Local energies of the spin-(1, ½) Heisenberg asymmetric sawtooth chain with single-ion anisotropy

Each cell n ∈ ℤ has spins aₙ and bₙ of lengths 1 and ½ (ħ = 1), and

H = Σₙ [aₙ·bₙ + 0.75 bₙ·aₙ₊₁ − 1.5 aₙ·aₙ₊₁ + 2 (aᶻₙ)²].

Bound the ground-state energy per cell, e, by Barta's inequality with Jastrow functions.

Bounds are rounded outwards (lower ones down, upper ones and ⟨H⟩ up). Gaps come from the printed bounds.

Turning every aₙ by π about z leaves no positive off-diagonal element. The ground state is then nonnegative, so for any ψ > 0, e is an average of the local energy Hψ/ψ per cell over configurations, and at least its minimum. For spins of length s and z component m, put ψ = φ Π √binomial(2s, s + m). A step from m to m ± 1 then contributes s ∓ m in place of a square root. A pattern lists the sites in the order a₁, b₁, a₂, … and repeats. In patterns, +, 0 and − are m = 1, 0 and −1.

For φ = 1 the local energy is 1.375 on +↑, −2.125 on +↓, −2.375 on 0↑, −0.375 on +↑+↓ and −2.25 on +↓0↓, and a search of all patterns finds nothing lower than −2.375.

For φ = Πₙ u^((aᶻₙ)²), lowering aᶻₙ and raising bᶻₙ multiplies φ by u^(−2aᶻₙ + 1); lowering bᶻₙ and raising aᶻₙ₊₁, by u^(2aᶻₙ₊₁ + 1); lowering aᶻₙ and raising aᶻₙ₊₁, by u^(−2aᶻₙ + 2aᶻₙ₊₁ + 2) (with the values before the move).

pattern | local energy | at u = 24/25
+↑ | 1.375 | 1.3750
+↓ | −0.375 − 1.75u⁻¹ | −2.1979
0↑ | −0.875u − 1.5u² | −2.2224
+↑+↓ | 0.5 − 0.875u⁻¹ | −0.4115
+↓0↓ | −0.9375 − 0.875u⁻¹ − 0.4375u | −2.2690

Each piece of the local energy depends on at most three consecutive spins, so a configuration is a path through overlapping words, and the lowest is a cycle. The table shows a few, including the lowest from a search of them all, the pattern +↓0↓, so e ≥ −2.2690.

For φ = Πₙ u^((aᶻₙ)²) v^(2 aᶻₙbᶻₙ) w^(2 bᶻₙaᶻₙ₊₁), lowering aᶻₙ and raising bᶻₙ multiplies φ by u^(−2aᶻₙ + 1) v^(2aᶻₙ − 1) w^(−2bᶻₙ₋₁ + 2aᶻₙ₊₁); lowering bᶻₙ and raising aᶻₙ₊₁, by u^(2aᶻₙ₊₁ + 1) v^(−2aᶻₙ + 2bᶻₙ₊₁) w^(−2aᶻₙ₊₁ − 1); lowering aᶻₙ and raising aᶻₙ₊₁, by u^(−2aᶻₙ + 2aᶻₙ₊₁ + 2) v^(−2bᶻₙ + 2bᶻₙ₊₁) w^(−2bᶻₙ₋₁ + 2bᶻₙ).

pattern | local energy | at u = 11/13, v = 20/23, w = 17/19
+↑ | 1.375 | 1.3750
+↓ | −0.375 − u⁻¹vw³ − 0.75u⁻¹v³w | −1.6326
0↑ | −0.5uv⁻¹w − 0.375uvw⁻¹ − 1.5u² | −1.8177
+↑+↓ | 0.5 − 0.875u⁻¹vw | −0.3046
+↑−↓ | 3.625 − 3u⁻²v⁻²w² − 0.75u⁻¹v⁻³w | −2.0173
+↓0↓ | −0.9375 − 0.875u⁻¹vw − 0.25uv⁻¹w³ − 0.1875uv³w⁻¹ | −2.0329
+↓−↑ | 3.375 − 3u⁻²v²w⁻² − u⁻¹vw⁻³ | −2.0174
0↑0↓ | −0.875uv⁻¹w⁻¹ − 0.75(u²v⁻²w² + u²v²w⁻²) | −2.0273

With words of five spins, the search finds no cycle below the pattern +↓0↓, so e ≥ −2.0329.

A matrix-product state of bond dimension 32 gives e ≤ −1.757. Each row below optimizes one factor for every product of z components of its type and of even degree. Distances count places in the order above. The factors printed above were simplified, so a row of the same type can do better. A gap is the distance to −1.757 as a fraction of that bound's depth below the infinite-temperature energy of 4/3.

products | factors | e ≥ | gap | some lowest patterns | ⟨H⟩ in ψ | time
one site | 1 | −2.264 | 16% | 0↓, +↓0↓ | −1.402 | 0.01 s
pairs, distance ≤ 1 | 3 | −2.029 | 8.8% | +↑−↓, +↓0↓, +↓−↑ | −1.623 | 0.03 s
pairs, distance ≤ 2 | 5 | −1.951 | 6.3% | +↓−↑, 0↑0↓, +↑+↓−↓ | −1.639 | 0.02 s
pairs, distance ≤ 3 | 7 | −1.902 | 4.7% | 0↑0↓, +↑+↑−↓−↓, 0↑0↑0↓0↓ | −1.679 | 0.08 s
pairs, distance ≤ 4 | 9 | −1.880 | 4.0% | 0↑0↓, +↑+↑−↓−↓, +↑+↓−↓−↑ | −1.685 | 0.4 s
degree ≤ 4, distance ≤ 2 | 9 | −1.935 | 5.8% | +↓0↓, 0↑0↓, +↑+↓−↓ | −1.643 | 0.06 s
degree ≤ 4, distance ≤ 3 | 19 | −1.876 | 3.9% | 0↑0↓, 0↑0↑−↑, 0↑0↑0↓0↓ | −1.679 | 0.4 s

So local energies and that state give −1.876 ≤ e ≤ −1.757. The lower bound comes from the optimized factors of the row “degree ≤ 4, distance ≤ 3”, by a separate certificate that is not printed. For comparison, locally translation-invariant density matrices on seven spins give e ≥ −1.829 (1 s), a gap of 0.072, which is 1.7 times narrower than the 0.119 of local energies. Altogether, with those density matrices, −1.829 ≤ e ≤ −1.757.